¹⁰⁷Zr in the d5/2–s1/2–d3/2–g7/2 shell model with a surface delta force, spin 11/2

¹⁰⁷Zr is modelled as 17 neutrons outside an inert ⁹⁰Zr core, in the finite basis of the orbits 1d5/2, 2s1/2, 1d3/2 and 0g7/2 at ε = 0, 1.2, 2 and 2.2 MeV. They interact only through the surface delta force −4πA δ(Ω₁₂), with all radial integrals set to 1 and A = 0.2 MeV. Bound E, the lowest of the 16 levels with spin I = 11/2.

Bounds are rounded outwards (lower ones down, upper ones up). Gaps come from the printed numbers, and each set of other percentages is rounded to sum to 100%, counting any unlisted rest.

Some diagonal elements of the interaction V, in MeV:
s1/2–s1/2, J = 0: −0.20
s1/2–d3/2, J = 1, 2: 0, −0.16
s1/2–g7/2, J = 3, 4: 0, −0.18
d3/2–d3/2, J = 0, 2: −0.40, −0.08
d3/2–g7/2, J = 2…5: −0.41, 0, −0.13, 0
g7/2–g7/2, J = 0, 2, 4, 6: −0.80, −0.19, −0.09, −0.05
Between J = 0 pairs in d5/2, s1/2, d3/2, g7/2, V ≈ [−0.60, −0.35, −0.49, −0.69; −0.35, −0.20, −0.28, −0.40; −0.49, −0.28, −0.40, −0.57; −0.69, −0.40, −0.57, −0.80].

Average over all determinants of (d5/2)⁶ (s1/2)² (d3/2)⁴ (g7/2)⁵. Pair counts times means of the unrounded V are 15·(−0.120) for d5/2–d5/2, 12·(−0.100) for d5/2–s1/2, 24·(−0.100) for d5/2–d3/2, 30·(−0.100) for d5/2–g7/2, 1·(−0.200) for s1/2–s1/2, 8·(−0.100) for s1/2–d3/2, 10·(−0.100) for s1/2–g7/2, 6·(−0.133) for d3/2–d3/2, 20·(−0.100) for d3/2–g7/2 and 10·(−0.114) for g7/2–g7/2. With Σε = 21.4, this centroid, taken without regard to spin, is 7.06.

H is the sum over 136 pairs of V + (ε₁ + ε₂)/16, whose lowest eigenvalues are at least −1.833 (J = 0), −1.157 (J = 2), −0.619 (J = 4) and −0.175 (J = 6). So E ≥ 136·(−1.833) ≥ −249.29. By Sasaki's bound one pair state holds at most (17 − 1)/2 = 8 pairs, so filling the multiplets gives E ≥ 8·(−1.833) + 40·(−1.157) + 72·(−0.619) + 16·(−0.175) ≥ −108.32.

Minimizing ⟨H⟩ over two-body density matrices that obey necessary conditions gives a lower bound. Coupled to good angular momentum, the matrix has 94 entries, with ⟨I²⟩ = 143/4 (which fixes the spin only on average). D, Q and G require ⟨O†O⟩ ≥ 0 for O = aa, a†a† and a†a, and T1 and T2 require ⟨O†O + OO†⟩ ≥ 0 for a†a†a† and a†a†a, in blocks labelled by the rank of O. Where a row's optimum clearly violates a block not yet imposed, one is named.
conditions | blocks, largest size | E ≥ | gap | violated eigenvalue | time
D | 7, 8 | −145.41 | 7609% | G(1): −16 | 40 ms
DQ | 14, 8 | 5.51 | 63% | G(1): −0.10 | 50 ms
DG | 15, 13 | 5.66 | 56% | Q(0): −0.31 | 0.1 s
DQG | 22, 13 | 6.04 | 37% | T2(1/2): −0.11 | 0.1 s
+T1 | 31, 28 | 6.04 | 37% | T2(1/2): −0.11 | 0.3 s
+T2 | 41, 89 | 6.31 | 23% | – | 3 s
From above, diagonalization (30 states, 20 ms) gives 6.77. So 6.31 ≤ E ≤ 6.77 MeV, with the lower bound from the +T2 row, whose own certificate isn't printed. Gaps to that upper bound are shares of 2.00 MeV, the depth of V's lowest eigenvalue.

In the trial state, the DQG certificate's squares make up its gap of 0.73 MeV (G 75%, Q 25%). Of its 8 G blocks, these matter most. Listed, from unrounded values, are the lowest eigenvalue at the DQ optimum, the MeV lost if the block is dropped, its squares' value in the trial state, and the main transitions in its leading square.
block | eigenvalue | loss | value | transitions
(3) | −0.10 | 0.14 | 0.31 | 33% g7/2→g7/2, 23% d5/2→d5/2, 15% g7/2→d5/2
(1) | −0.10 | 0.024 | 0.15 | 53% d5/2→d5/2, 22% d3/2→d5/2, 13% s1/2→s1/2
(2) | −0.07 | 0.0056 | 0.08 | 38% d3/2→d5/2, 17% d3/2→s1/2, 11% s1/2→d5/2

The orbits' occupations (uncertified), and the number of pairs in the fullest J = 0 state:
optimum | d5/2 | s1/2 | d3/2 | g7/2 | pairs
DQ | 5.88 | 1.90 | 3.58 | 5.63 | 1.86
DQG | 5.92 | 1.93 | 3.46 | 5.70 | 1.46
+T1 | 5.92 | 1.93 | 3.46 | 5.70 | 1.46
+T2 | 5.95 | 1.95 | 3.57 | 5.54 | 1.25
diagonalization | 5.96 | 1.95 | 3.51 | 5.58 | 0.99

The lowest level of each of these spins, with the same H, has these two lower bounds and upper bound:
I | DQG | +T2 | E ≤
1/2 | 5.42 | 5.43 | 6.93
3/2 | 5.45 | 5.49 | 6.22
5/2 | 5.51 | 5.61 | 6.34
7/2 | 5.61 | 5.78 | 6.11
9/2 | 5.78 | 6.02 | 6.68
11/2 | 6.04 | 6.31 | 6.77
13/2 | 6.40 | 6.68 | 7.32
These figures can't order I = 1/2, 3/2, 5/2 or 9/2 against I = 7/2. Above the I = 7/2 level, I = 11/2 lies at 0.20 to 0.99 and I = 13/2 lies at 0.57 to 1.54 MeV.